Casimir bounds for spins 3/2 on a polyhedron of 11 triangles and 1 pentagon

All 9 sites have spin s = 3/2. H = Σ J Sᵢ·Sⱼ over 19 bonds:
J = 1 on the path 1–2–…–9, 1–4, 1–5, 2–4, 3–7, 3–8, 4–6, 4–8, 5–7, 6–8, 6–9, 7–9
Bound E₀, the lowest of its 262,144 energies, by splitting H into solvable pieces.

Bounds are rounded outwards (lower ones down, upper ones up). Gaps, the slack and its shares come from the printed numbers.

If H is a sum of pieces, E₀ is at least the sum of their lowest eigenvalues. S(A) sums the spins on the sites A, so S(A)² = Σ s(s+1) + 2Σ Sᵢ·Sⱼ. Two such spins of sizes a and b, coupled to c (written a ⊗ b → c), have S(A)·S(B) = [c(c+1) − a(a+1) − b(b+1)]/2. Images are under (1 2)(3 5)(6 8).

Minimizing each bond, E₀ ≥ −19×(3/2)×(3/2 + 1) = −71.25. That would need S₄·S(1,2,3,5,6,8) = −6×3.75 = −22.5, below its minimum −15.

A star is a site with some of its neighbours. A linear program shares the couplings among stars:
  0.5 S₄·S(1,2,3,5,6,8) ≥ −0.5×(3/2)×(9 + 1) = −7.5
  0.5 S₆·S(4,5,7,8,9) ≥ −0.5×(3/2)×(15/2 + 1) = −6.375; likewise S₈·S(3,4,6,7,9)
  0.5 S₇·S(3,5,6,8,9) ≥ −0.5×(3/2)×(15/2 + 1) = −6.375
  0.5 S₃·S(2,4,7,8) ≥ −0.5×(3/2)×(6 + 1) = −5.25; likewise S₅·S(1,4,6,7)
  0.5 S₁·S(2,4,5) ≥ −0.5×(3/2)×(9/2 + 1) = −4.125; likewise S₂·S(1,3,4)
  0.5 S₉·S(6,7,8) ≥ −0.5×(3/2)×(9/2 + 1) = −4.125
Pairs in several pieces get their full J: 2×0.5 = 1 on 1–2, 1–4, 1–5, 3–4, 3–7, 3–8, 4–6, 6–7, 6–8, 6–9, 7–9 (and pairs equivalent by symmetry). So E₀ ≥ −7.5 − 2×6.375 − 6.375 − 2×5.25 − 2×4.125 − 4.125 = −49.5. No weights do better: ⟨Sᵢ·Sⱼ⟩ = −2.25 on 1–2, 1–4, 2–4, 3–4, 3–7, 3–8, 4–5, 5–6, 5–7, 6–7, 6–9, 7–8, 8–9; −3.75 on 1–5, 2–3, 7–9; −3 on 4–6, 4–8, 6–8 obeys all such inequalities at this energy. But it makes S(6,7,8,9)² = 15 + 2×(−4×2.25 − 3 − 3.75) = −16.5, below its minimum 0.

Adding triangles and tetrahedra:
  0.5 S(6,7,8,9)² ≥ 0
  0.5 S(1,2,4)² ≥ 0.5×(1/2)×(3/2) = 0.375
  S₃·S(2,7) ≥ −(3/2)×(3 + 1) = −6; likewise S₅·S(1,7)
  0.5 S(3,4,8)² ≥ 0.5×(1/2)×(3/2) = 0.375; likewise S(4,5,6)²
Subtract the squares' s(s+1) terms, 6.5×3.75 = 24.375. So E₀ ≥ 0.375 − 2×6 + 2×0.375 − 24.375 = −35.25. Bicliques such as S(4,7)·S(3,5,6,8) gain nothing.

Any state's mean energy bounds E₀ from above. A collinear state with 2, 4, 6, 7 down frustrates 1–5, 2–4, 3–8, 4–6, 6–7, 8–9 and gives −13×2.25 + 6×2.25 = −15.75. In a coupled state Sᵢ acts as gᵢS(A) (projection theorem), with g = 1 at first. Joining A to B adds the energy K times the product S(A)·S(B), where K = Σ J gᵢgⱼ over the bonds between them:
  Align S(2,5) to 3: g = 1/2.
  Align S(3,6) to 3: g = 1/2.
  S₁ with S(2,5), 3/2 ⊗ 3 → 3/2: product (3.75 − 3.75 − 12)/2 = −6, K = 2×1×(1/2) = 1, energy −6; g scales by (3.75 − 6)/3.75 = −3/5 and 8/5.
  S(1,2,5) with S₈, 3/2 ⊗ 3/2 → 3: product (12 − 3.75 − 3.75)/2 = 2.25, K = 0, energy 0; g scales by 1/2 and 1/2.
  S(1,2,5,8) with S(3,6), 3 ⊗ 3 → 3: product (12 − 12 − 12)/2 = −6, K = 2×1×(2/5)×(1/2) + 2×1×(1/2)×(1/2) = 0.9, energy −5.4; g scales by 1/2 and 1/2.
  S(1,2,3,5,6,8) with S₄, 3 ⊗ 3/2 → 3/2: product (3.75 − 12 − 3.75)/2 = −6, K = 1×(−3/20) + 2×1×(1/5) + 3×1×(1/4) = 1, energy −6; g scales by (12 − 6)/3.75 = 8/5 and −3/5.
  S(1…6,8) with S₇, 3/2 ⊗ 3/2 → 1: product (2 − 3.75 − 3.75)/2 = −2.75, K = 3×1×(2/5) + 1×(8/25) = 1.52, energy −4.18; g scales by 1/2 and 1/2.
  S(1…8) with S₉, 1 ⊗ 3/2 → 1/2: product (0.75 − 2 − 3.75)/2 = −2.5, K = 2×1×(1/5) + 1×(1/2) = 0.9, energy −2.25.
So E₀ ≤ −2×6 − 5.4 − 4.18 − 2.25 = −23.83, with S = 1/2.

method | certified E₀ | relative gap to −25.920
19 bonds | ≥ −71.250 | 175%
+ 169 stars | ≥ −49.500 | 91%
+ 13 triangles and tetrahedra | ≥ −35.250 | 36%
+ 30 bicliques | ≥ −35.250 | 36%
+ mixtures of S(A)², S(B)², S(A)·S(B) (0.4 s) | ≥ −27.805 | 7.3%
SDP, ⟨O†O⟩ ≥ 0 for O linear in the spins (21 moments, <0.1 s) | ≥ −33.514 | 29%
SDP, O quadratic (372 moments, 0.2 s) | ≥ −26.835 | 3.5%
collinear | ≤ −15.750 | 39%
coupled | ≤ −23.830 | 8.1%
matrix-product state (80 multiplets kept, S = 1/2, 1 s) | ≤ −25.920 | 0

Uncertified ⟨Sᵢ·Sⱼ⟩, averaged over images, in the matrix-product state (coupled state in brackets): −2.74 (−3.00) on 1–2, −0.45 (−0.15) on 1–4, −2.16 (−2.10) on 1–5, −1.30 (−1.35) on 3–4, −1.82 (−0.99) on 3–7, −1.30 (−1.35) on 3–8, −1.48 (−1.50) on 4–6, −0.74 (−1.10) on 6–7, −0.70 (−1.50) on 6–8, −1.48 (−0.50) on 6–9, −1.02 (−1.25) on 7–9. The last split's slack, −25.92 + 35.25 = 9.33, divides among its pieces by how far their means in that state (from unrounded correlations) exceed their minima:
piece | mean | minimum | share with images
S₃·S(2,7) | −3.97 | −6 | 44%
0.5 S(3,4,8)² | 1.54 | 0.375 | 25%
0.5 S(1,2,4)² | 1.98 | 0.375 | 17%
0.5 S(6,7,8,9)² | 1.35 | 0 | 14%